Weighted Anderson clusters for a spin-(½, 1) Heisenberg strip with two sites, one pentagon and one hexagon per cell

Each cell n ∈ ℤ has spins aₙ and bₙ of lengths ½ and 1 (ħ = 1), and

H = Σₙ [aₙ·bₙ + bₙ·aₙ₊₁ + aₙ·aₙ₊₂].

Bound the ground-state energy per cell, e, by sharing each coupling among its copies in a finite cluster, equally and then optimally.

Gaps come from the printed, rounded bounds.

If the translates of K add up to H, then e is at least K's lowest level. All bounds are verified and rounded outwards. On the consecutive sites a₁, b₁, a₂, b₂, a₃ (written a₁…a₃), equal shares give

K = (1/2) (a₁·b₁ + a₂·b₂ + b₁·a₂ + b₂·a₃) + a₁·a₃.

The sectors of K begin at −1.75 for total spin ½ (6 multiplets), −1.576 for 3/2 (7), −0.362 for 5/2 (4) and 1.25 for 7/2 (1). So e ≥ −1.75.

The lowest multiplet has ⟨a₁·b₁⟩ = −0.87 and ⟨a₂·b₂⟩ = −0.60; ⟨b₁·a₂⟩ = −0.60 and ⟨b₂·a₃⟩ = −0.87. To first order, moving part of a positive coupling to a copy with a higher mean raises the level. Optimizing and rounding gives

K = 0.4 a₁·b₁ + 0.6 a₂·b₂ + 0.6 b₁·a₂ + 0.4 b₂·a₃ + a₁·a₃.

The sectors of K begin at −1.701 for total spin ½, −1.699 for 3/2, −0.312 for 5/2 and 1.25 for 7/2. So e ≥ −1.701.

Matrix-product states of bond dimension χ give e ≤ −1.371 (χ = 2), −1.382 (χ = 4), −1.402 (χ = 8), −1.410 (χ = 16), −1.414 (χ = 32) and −1.423 (χ = 48). For 8 of the 12 clusters tried, picked by their results, the table has the lower bound with equal shares, that level's total spin, and the bound with optimized shares. A gap is the distance to −1.423 as a fraction of |e| ≈ 1.423.

cluster | spins | states | equal shares | total spin | gap | optimized | gap | time
a₁…a₃ | 5 | 72 | −1.75 | ½ | 23% | −1.701 | 20% | 0.02 s
a₁…b₃ | 6 | 216 | −1.681 | 3/2 | 18% | −1.642 | 15% | 0.06 s
a₁…a₄ | 7 | 432 | −1.651 | 1 | 16% | −1.533 | 7.7% | 0.06 s
a₁…b₄ | 8 | 1296 | −1.589 | 2 | 12% | −1.526 | 7.2% | 0.3 s
a₁…a₅ | 9 | 2592 | −1.579 | 3/2 | 11% | −1.491 | 4.8% | 0.3 s
b₁…b₅ | 9 | 3888 | −1.568 | 0 | 10% | −1.526 | 7.2% | 1 s
a₁…b₅ | 10 | 7776 | −1.546 | ½ | 8.6% | −1.487 | 4.5% | 1 s
a₁…a₆ | 11 | 15552 | −1.553 | 1 | 9.1% | −1.472 | 3.4% | 2 s

So −1.472 ≤ e ≤ −1.423. The lower bound comes from the row a₁…a₆, whose shares are listed below. Optimized, a₁…a₄ already beats the −1.546 of ten spins with equal shares. The cluster b₁…b₅, which cuts a₁·b₁, a₀·a₂, a₁·a₃ on the left and b₅·a₆, a₄·a₆, a₅·a₇ on the right, leaves an optimized gap of 0.103, which is 1.5 times the 0.068 of a₁…a₅, which cuts b₀·a₁, a₋₁·a₁, a₀·a₂ on the left and a₅·b₅, a₄·a₆, a₅·a₇ on the right. On a₁…a₅ optimizing gains 0.088. With the rest kept equal, reweighting aₙ·bₙ alone recovers 32% of the unrounded gain; bₙ·aₙ₊₁ alone, 32%; aₙ·aₙ₊₂ alone, 0.5% (separate gains need not add up).

On a₁…a₆, the rounded shares below, listed from left to right, prove e ≥ −1.472. At the optimum, some state of the lowest level gives all copies of a term one mean. The means are uncertified.

term | copies' means at equal shares | new shares | common mean at the optimum | trial state
aₙ·bₙ | −0.94, −0.58, −0.65, −0.60, −0.71 | 0.04, 0.18, 0.34, 0.31, 0.13 | −0.634 | −0.657
bₙ·aₙ₊₁ | −0.71, −0.60, −0.65, −0.58, −0.94 | 0.13, 0.31, 0.34, 0.18, 0.04 | −0.634 | −0.657
aₙ·aₙ₊₂ | −0.14, −0.18, −0.18, −0.14 | 0.18, 0.32, 0.32, 0.18 | −0.203 | −0.110

Periodic rings have the uncertified energies per cell −1.4430 for 5 cells (inside [−1.472, −1.423]) and −1.4465 for 6 (inside).

With coupling J on aₙ·aₙ₊₂, the cluster a₁…a₃ has these rounded best shares. The upper bounds use χ ≤ 16.

J | equal-share bound | shares of aₙ·bₙ | bₙ·aₙ₊₁ | e ≥ | e ≤
0.25 | −1.67201 | 0.15, 0.85 | 0.85, 0.15 | −1.481 | −1.429
0.5 | −1.672 | 0.25, 0.75 | 0.75, 0.25 | −1.529 | −1.413
1.5 | −1.950 | 0.49, 0.51 | 0.51, 0.49 | −1.948 | −1.494
2 | −2.298 | 0.6, 0.4 | 0.4, 0.6 | −2.232 | −1.623